Critical couplings of the well 1/(1 + r)⁶, from Birman–Schwinger traces

In the continuum in three dimensions, H = −∇² − g v(r) (ħ = 1, mass ½), with v(r) = 1/(1 + r)⁶. Bound states with ℓ = 1 appear at couplings g₁ < g₂ < …. Bound the first two from the sums Tₙ = Σⱼ gⱼ⁻ⁿ, then repeat for ℓ = 2 and for ℓ = 3.

Bounds are rounded outwards (lower ones down, upper ones up). Percentages come from the printed numbers.

At zero energy the radial function is r f, with f″ + 4f′/r = −g v f and f(0) = 1. It decays when the Jost function D(g) = f(∞) vanishes. Expanding f = Σ(−g)ⁿfₙ gives f₀ = 1 and fₙ₊₁(r) = ∫₀^r s v(s) [1 − (s/r)³] fₙ(s) ds/3, and these nested integrals were enclosed with piecewise Taylor polynomials in 0.6 s. With D = Σ(−g)ⁿdₙ:

d₁ = ∫ r v dr/3 = 1/60 ≈ 0.01666667
d₂ ≈ 0.0001124339, d₃ ≈ 4.226006×10⁻⁷, d₄ ≈ 1.020230×10⁻⁹, d₅ ≈ 1.719845×10⁻¹², d₆ ≈ 2.140918×10⁻¹⁵

Decimals are shown rounded, and later steps use unrounded values. D is the determinant Π(1 − g/gⱼ) of a positive kernel, so T₁ = d₁, T₂ = d₁T₁ − 2d₂, and so on by Newton's identities:

T₂ ≈ 0.000277777778 − 0.000224867725 ≈ 0.00005291005
T₃ ≈ 8.818342×10⁻⁷ − 1.8738977×10⁻⁶ + 1.2678019×10⁻⁶ ≈ 2.757384×10⁻⁷
T₄ ≈ 4.5956395×10⁻⁹ − 5.9488816×10⁻⁹ + 7.0433437×10⁻⁹ − 4.0809194×10⁻⁹ ≈ 1.609182×10⁻⁹
T₅ ≈ 9.772590×10⁻¹², T₆ ≈ 6.031530×10⁻¹⁴

Positivity means Tₙ^(−1/n) < g₁ < Tₙ₋₁/Tₙ. By Bonferroni's inequalities, the first zero of D cut off at order n is a lower bound for odd n and an upper one for even n. A validated node count gives 159.969 < g₁ < 159.970, and brackets give each printed bound's relative error, from the middle of that interval.

n | Tₙ^(−1/n) | Tₙ₋₁/Tₙ | zero at order n
1 | 60 (62%) | none | 60 (62%)
2 | 137 (14%) | 316 (98%) | none
3 | 153.6 (4.0%) | 192 (20%) | 105 (34%)
4 | 157.8 (1.4%) | 172 (7.5%) | none
5 | 159.22 (0.47%) | 164.7 (3.0%) | 144 (10%)
6 | 159.68 (0.18%) | 162.1 (1.3%) | 168.5 (5.3%)

Four traces also define a 2×2 Ritz problem, (T₁ − gT₂)(T₃ − gT₄) = (T₂ − gT₃)², or g² − 1342.482g + 197158.4 = 0. Its roots G₁ ≈ 167.846 and G₂ ≈ 1174.6 give g₁ ≤ 167.9, 1.5 times closer than T₃/T₄, and g₂ ≤ 1175. Taking G₂⁻⁴ ≈ 5.25×10⁻¹³ out of T₄ raises that trace's bound from 157.887 to g₁ ≥ 157.900, which removes 0.62% of its error. Taking G₁⁻³ ≈ 2.1148×10⁻⁷ out of T₃ gives g₂ ≥ 249, which is 27% below the node count's g₂ ≈ 342.43.

For ℓ = 2, the kernel is [1 − (s/r)⁵]/5:
d₁ = ∫ r v dr/5 = 0.01
d₂ ≈ 0.00004407807, d₃ ≈ 1.154309×10⁻⁷, d₄ ≈ 2.039967×10⁻¹⁰
T₂ ≈ 0.0001000000 − 0.00008815614 ≈ 0.00001184386
T₃ ≈ 1.18438645×10⁻⁷ − 4.40780678×10⁻⁷ + 3.46292583×10⁻⁷ ≈ 2.395055×10⁻⁸
T₄ ≈ 2.3950550×10⁻¹⁰ − 5.2205466×10⁻¹⁰ + 1.15430861×10⁻⁹ − 8.1598676×10⁻¹⁰ ≈ 5.577269×10⁻¹¹
Then g² − 3152.455g + 1141404 = 0, so 365 ≤ g₁ ≤ 418 and, from T₃, 461 ≤ g₂ ≤ 2736.

For ℓ = 3, the kernel is [1 − (s/r)⁷]/7:
d₁ = ∫ r v dr/7 = 1/140 ≈ 0.007142857
d₂ ≈ 0.00002332821, d₃ ≈ 4.669137×10⁻⁸, d₄ ≈ 6.474656×10⁻¹¹
T₂ ≈ 0.000051020408 − 0.000046656419 ≈ 4.363989×10⁻⁶
T₃ ≈ 3.1171349×10⁻⁸ − 1.66630069×10⁻⁷ + 1.40074112×10⁻⁷ ≈ 4.615392×10⁻⁹
T₄ ≈ 3.2967087×10⁻¹¹ − 1.01804047×10⁻¹⁰ + 3.33509791×10⁻¹⁰ − 2.58986245×10⁻¹⁰ ≈ 5.686586×10⁻¹²
Then g² − 5826.665g + 3961666 = 0, so 647 ≤ g₁ ≤ 786 and, from T₄, 755 ≤ g₂ ≤ 5041.

In these two cases node counts give g₁ ≈ 379.69 and 690.40, and g₂ ≈ 636.33 and 1021.3, so g₂/g₁ goes from 2.14 to 1.68 and 1.48. Bargmann's 1/T₁ now falls short of g₁ by 74% and 80%, and T₂^(−1/2) by 23% and 31%. These intervals don't order the second ℓ = 1 level and the first ℓ = 3 level, which the node count puts at g ≈ 342.43 and 690.40.

Where the rounded working above lands on a short decimal, the bound is taken one unit further out, to allow for the digits not shown.